Sharing the field among bonds: the XYZ model in a field on a triangle with a tail

Each site has a spin ½ with Pauli matrices X, Y, Z, and a string is a product of these. Enclose the lowest eigenvalue E₀ of
  (a) H = −3X₁X₂ − Y₁Y₂ − 5X₁X₃ − Y₁Y₃ − Z₁Z₃ − 5X₂X₃ − Y₂Y₃ − 4X₃X₄ − 2Y₃Y₄ − Z₃Z₄ − 3Z₁ − 2Z₂ − 2Z₃ − 4Z₄
  (b) H = −4X₁X₂ − 2Y₁Y₂ − Z₁Z₂ − 4X₁X₃ − Z₁Z₃ − 4X₂X₃ − Z₂Z₃ − 4X₃X₄ − Z₃Z₄ − 6Z₁ − 6Z₂ − 6Z₃ − 2Z₄
  (c) H = −4X₁X₂ − Y₁Y₂ + Z₁Z₂ − 3X₁X₃ − 2Y₁Y₃ − Z₁Z₃ − 3X₂X₃ − 2Y₂Y₃ − Z₂Z₃ − 2X₃X₄ + Z₃Z₄ − 8Z₁ − 8Z₂ − 8Z₃ − 6Z₄

Bounds are rounded outwards (lower ones down, upper ones up). Percentages come from the rounded numbers as printed.

(a) Giving each term its own lowest eigenvalue, E₀ ≥ −35. On one bond, ZZ = q = ±1 is conserved, so YY = −qXX and the second Z is q times the first. That leaves two anticommuting strings, so xXX + yYY + zZZ with fields −b and −b′ has the lowest level qz − √((x − qy)² + (b + qb′)²), listed below for q = 1 and then −1. Each site's field may be divided among its bonds so as to raise the total. Split H into the left sides of
  −3X₁X₂ − Y₁Y₂ − 2Z₁ − (3/2)Z₂ ≥ min(−√(2² + (7/2)²), −√(4² + (1/2)²)) = −√65/2
  −5X₁X₃ − Y₁Y₃ − Z₁Z₃ − Z₁ ≥ min(−1 − √(4² + 1²), 1 − √(6² + 1²)) = −1 − √17
  −5X₂X₃ − Y₂Y₃ − (1/2)Z₂ − (3/2)Z₃ ≥ min(−√(4² + 2²), −√(6² + 1²)) = −√37
  −4X₃X₄ − 2Y₃Y₄ − Z₃Z₄ − (1/2)Z₃ − 4Z₄ ≥ min(−1 − √(2² + (9/2)²), 1 − √(6² + (7/2)²)) = 1 − √193/2
So E₀ ≥ −√17 − √37 − √65/2 − √193/2 ≥ −21.1833.

For an upper bound, take these blocks side by side (unnormalized, with Z = 1 on ↑):
  3|↑⟩ − 2|↓⟩ on site 1, with ⟨X₁⟩ = −12/13, ⟨Y₁⟩ = 0, ⟨Z₁⟩ = 5/13
  5|↑↑⟩ − 4|↑↓⟩ − 4|↓↑⟩ + 3|↓↓⟩ on sites 2 and 3, with ⟨X₂⟩ = ⟨X₃⟩ = −32/33, ⟨Y₂⟩ = ⟨Y₃⟩ = 0, ⟨Z₂⟩ = ⟨Z₃⟩ = 8/33, ⟨X₂X₃⟩ = 31/33, ⟨Y₂Y₃⟩ = 1/33
  3|↑⟩ − |↓⟩ on site 4, with ⟨X₄⟩ = −3/5, ⟨Y₄⟩ = 0, ⟨Z₄⟩ = 4/5
A term's mean is the product of its parts' means in the blocks. This gives ⟨H⟩ = −3·(−12/13)·(−32/33) − 5·(−12/13)·(−32/33) − (5/13)·(8/33) − 5·(31/33) − 1/33 − 4·(−32/33)·(−3/5) − (8/33)·(4/5) − 3·(5/13) − 2·(8/33) − 2·(8/33) − 4·(4/5) ≤ −19.8261.

Hence −21.1833 ≤ E₀ ≤ −19.8261, a gap of 6.8% of the trial energy's depth below the spectrum's mean (at 0). Numerically (uncertified) E₀ ≈ −20.1604, so the lower bound has 75% of the slack.

(b) Term by term, E₀ ≥ −42. Split H into the left sides of
  −4X₁X₂ − 2Y₁Y₂ − Z₁Z₂ − 2Z₁ − (3/2)Z₂ ≥ min(−1 − √(2² + (7/2)²), 1 − √(6² + (1/2)²)) = −1 − √65/2
  −4X₁X₃ − Z₁Z₃ − 4Z₁ − (3/2)Z₃ ≥ min(−1 − √(4² + (11/2)²), 1 − √(4² + (5/2)²)) = −1 − √185/2
  −4X₂X₃ − Z₂Z₃ − (9/2)Z₂ − (1/2)Z₃ ≥ min(−1 − √(4² + 5²), 1 − √(4² + 4²)) = −1 − √41
  −4X₃X₄ − Z₃Z₄ − 4Z₃ − 2Z₄ ≥ min(−1 − √(4² + 6²), 1 − √(4² + 2²)) = −1 − 2√13
So E₀ ≥ −4 − 2√13 − √41 − √65/2 − √185/2 ≥ −28.4461.

For an upper bound, start from the state with Z₁ = Z₂ = Z₃ = Z₄ = 1. With c = cos θ and s = sin θ, U = exp(iθG/2) has U†PU = cP + i·sPG if P anticommutes with G. Apply U in turn for
  G = Y₃X₄, c₁ = 12/13, s₁ = −5/13
  G = Y₁X₃, c₂ = 24/25, s₂ = −7/25
  G = Y₂X₃, c₃ = 12/13, s₃ = −5/13
Only products of the fixed strings have nonzero means in the starting state, so ⟨X₁X₂⟩ = s₂s₃ = 7/65, ⟨Y₁Y₂⟩ = 0, ⟨Z₁Z₂⟩ = ⟨Z₃Z₄⟩ = c₂c₃ = 288/325, ⟨X₁X₃⟩ = −s₂ = 7/25, ⟨Z₁Z₃⟩ = c₁c₃ = 144/169, ⟨X₂X₃⟩ = −s₃ = 5/13, ⟨Z₂Z₃⟩ = c₁c₂ = 288/325, ⟨X₃X₄⟩ = −s₁ = 5/13, ⟨Z₁⟩ = c₂ = 24/25, ⟨Z₂⟩ = c₃ = 12/13, ⟨Z₃⟩ = c₁c₂c₃ = 3456/4225, ⟨Z₄⟩ = c₁ = 12/13. This gives ⟨H⟩ = −4·(7/65) − 288/325 − 4·(7/25) − 144/169 − 4·(5/13) − 288/325 − 4·(5/13) − 288/325 − 6·(24/25) − 6·(12/13) − 6·(3456/4225) − 2·(12/13) = −8512/325 ≤ −26.1907.

Hence −28.4461 ≤ E₀ ≤ −26.1907, a gap of 8.6% of the trial energy's depth below the spectrum's mean (at 0). Numerically E₀ ≈ −26.5540, so the lower bound has 84% of the slack.

(c) Term by term, E₀ ≥ −51. Split H into the left sides of
  −4X₁X₂ − Y₁Y₂ + Z₁Z₂ − 6Z₁ − (13/2)Z₂ ≥ min(1 − √(3² + (25/2)²), −1 − √(5² + (1/2)²)) = 1 − √661/2
  −3X₁X₃ − 2Y₁Y₃ − Z₁Z₃ − 2Z₁ − (5/2)Z₃ ≥ min(−1 − √(1² + (9/2)²), 1 − √(5² + (1/2)²)) = −1 − √85/2
  −3X₂X₃ − 2Y₂Y₃ − Z₂Z₃ − (3/2)Z₂ − 3Z₃ ≥ min(−1 − √(1² + (9/2)²), 1 − √(5² + (3/2)²)) = −1 − √85/2
  −2X₃X₄ + Z₃Z₄ − (5/2)Z₃ − 6Z₄ ≥ min(1 − √(2² + (17/2)²), −1 − √(2² + (7/2)²)) = 1 − √305/2
So E₀ ≥ −√85 − √305/2 − √661/2 ≥ −30.8067.

For an upper bound, take the state with Z₁ = Z₂ = Z₃ = Z₄ = 1. Only products of the fixed strings have nonzero means, so ⟨X₁X₂⟩ = ⟨Y₁Y₂⟩ = ⟨X₁X₃⟩ = ⟨Y₁Y₃⟩ = ⟨X₂X₃⟩ = ⟨Y₂Y₃⟩ = ⟨X₃X₄⟩ = 0, ⟨Z₁Z₂⟩ = ⟨Z₁Z₃⟩ = ⟨Z₂Z₃⟩ = ⟨Z₃Z₄⟩ = 1. This gives ⟨H⟩ = 1 − 1 − 1 + 1 − 8 − 8 − 8 − 6 = −30.

Hence −30.8067 ≤ E₀ ≤ −30, a gap of 2.7% of the trial energy's depth below the spectrum's mean (at 0). Numerically E₀ ≈ −30.5549, so the upper bound has 69% of the slack.